Extinction rate of a population with one-way infection and triplet annihilation

Each site of an infinite chain is empty (0) or holds a particle (1). Strings of adjacent sites change as follows:
1 → 0 at rate 1
10 → 11 at rate 0.75
111 → 000 at rate 1
Bound the gap α above the empty state: the supremum of the rates at which the mean particle number decays exponentially from every finite start.

Bounds are rounded outwards (lower ones down, upper ones up). Percentages come from the printed bounds.

Let [w] count the occurrences of a pattern w, with * for any site, and let a prime denote the expected rate of change. Empty sites can be eliminated, as in [10] = [1] − [11]. Then
[1]′ = −0.25[1] − 0.75[11] − 3[111]
[11]′ = 0.75[1] − 2.75[11] + 0.75[1*1] − 2.75[111] − 2[1111]
[1*1]′ = 0.75[11] − 2[1*1] − 1.75[111] + 0.75[1**1] − 0.75[11*1] − 2[1111] − [1*111] − [111*1]

Lower bounds. These equations need not close. It is enough to find a combination F, at least a multiple of the particle number, with F′ ≤ −γF in every finite configuration; then α ≥ γ.
- F = [1] has F′ = −0.25[1] − 0.75[11] − 3[111]. On the configurations 1, 11, 101, 111, 1001, 1011, 1101, 1111, −F′/F is 0.25, 0.63, 0.25, 1.75, 0.25, 0.50, 0.50, 2.31. In general −F′ − 0.25F = 0.75[11] + 3[111] ≥ 0, so α ≥ 0.25.
- F = 3[1] − [11] = 2[1] + [01] has F′ = −1.5[1] + 0.5[11] − 0.75[1*1] − 6.25[111] + 2[1111]. On the configurations 1, 11, 101, 111, 1001, 1011, 1101, 1111, −F′/F is 0.50, 0.50, 0.63, 1.50, 0.50, 0.59, 0.59, 1.83. In general −F′ − 0.5F = 0.75[101] + 5[111] + 2[0111] ≥ 0, so α ≥ 0.5.
- F = 12[1] − 5[11] − 2[1*1] = 5[1] + 5[01] + 2[001] + 2[011] has F′ = −6.75[1] + 3.25[11] + 0.25[1*1] − 18.75[111] − 1.5[1**1] + 1.5[11*1] + 14[1111] + 2[1*111] + 2[111*1]. On the configurations 1, 11, 101, 111, 1001, 1011, 1101, 1111, −F′/F is 0.56, 0.54, 0.60, 1.34, 0.63, 0.63, 0.58, 1.39. In general −F′ − 0.53F = 0.09[1] + 1.11[101] + 1.26[111] + 0.3[0010] + 14[0111] + 1.5[1001] + 1.2[1011] + 2[00111] + 4[01111] + 2[11100] ≥ 0, so α ≥ 0.53.

Upper bounds. Ending the process once its particles span more than 3 sites only speeds the decay. The shapes 1, 11, 101, 111 then have the generator G = [[−1.75,0.75,0,0], [2,−2.75,0,0.75], [2,0,−3.5,0.75], [0,2,1,−4.75]]. The vector f = (18, 24, 17, 16) has −Gf = (13.5, 18, 11.5, 11) ≤ 0.750f, so α ≤ 0.750. Widths 2, 4, 6, 9, 12 with f optimized give 0.928, 0.685, 0.6569, 0.65261, 0.652369 (the last in 4 s).

An F with F′ ≥ −γF likewise gives α ≤ γ. Linear programs over the patterns up to each length, verified in integers, give:
length | α ≥ | α ≤ | seconds
1 | 0.250 | 4.00 | 0.2
2 | 0.500 | 1.31 | 0.2
3 | 0.555 | 0.928 | 0.2
4 | 0.6436 | 0.719 | 0.2
5 | 0.6511 | 0.675 | 0.3
6 | 0.65216 | 0.6598 | 0.6
8 | 0.652350 | 0.65330 | 11

So 0.652350 ≤ α ≤ 0.652369, a width of 0.0029% of the upper bound. Counts of single sites reach 38% of the upper bound.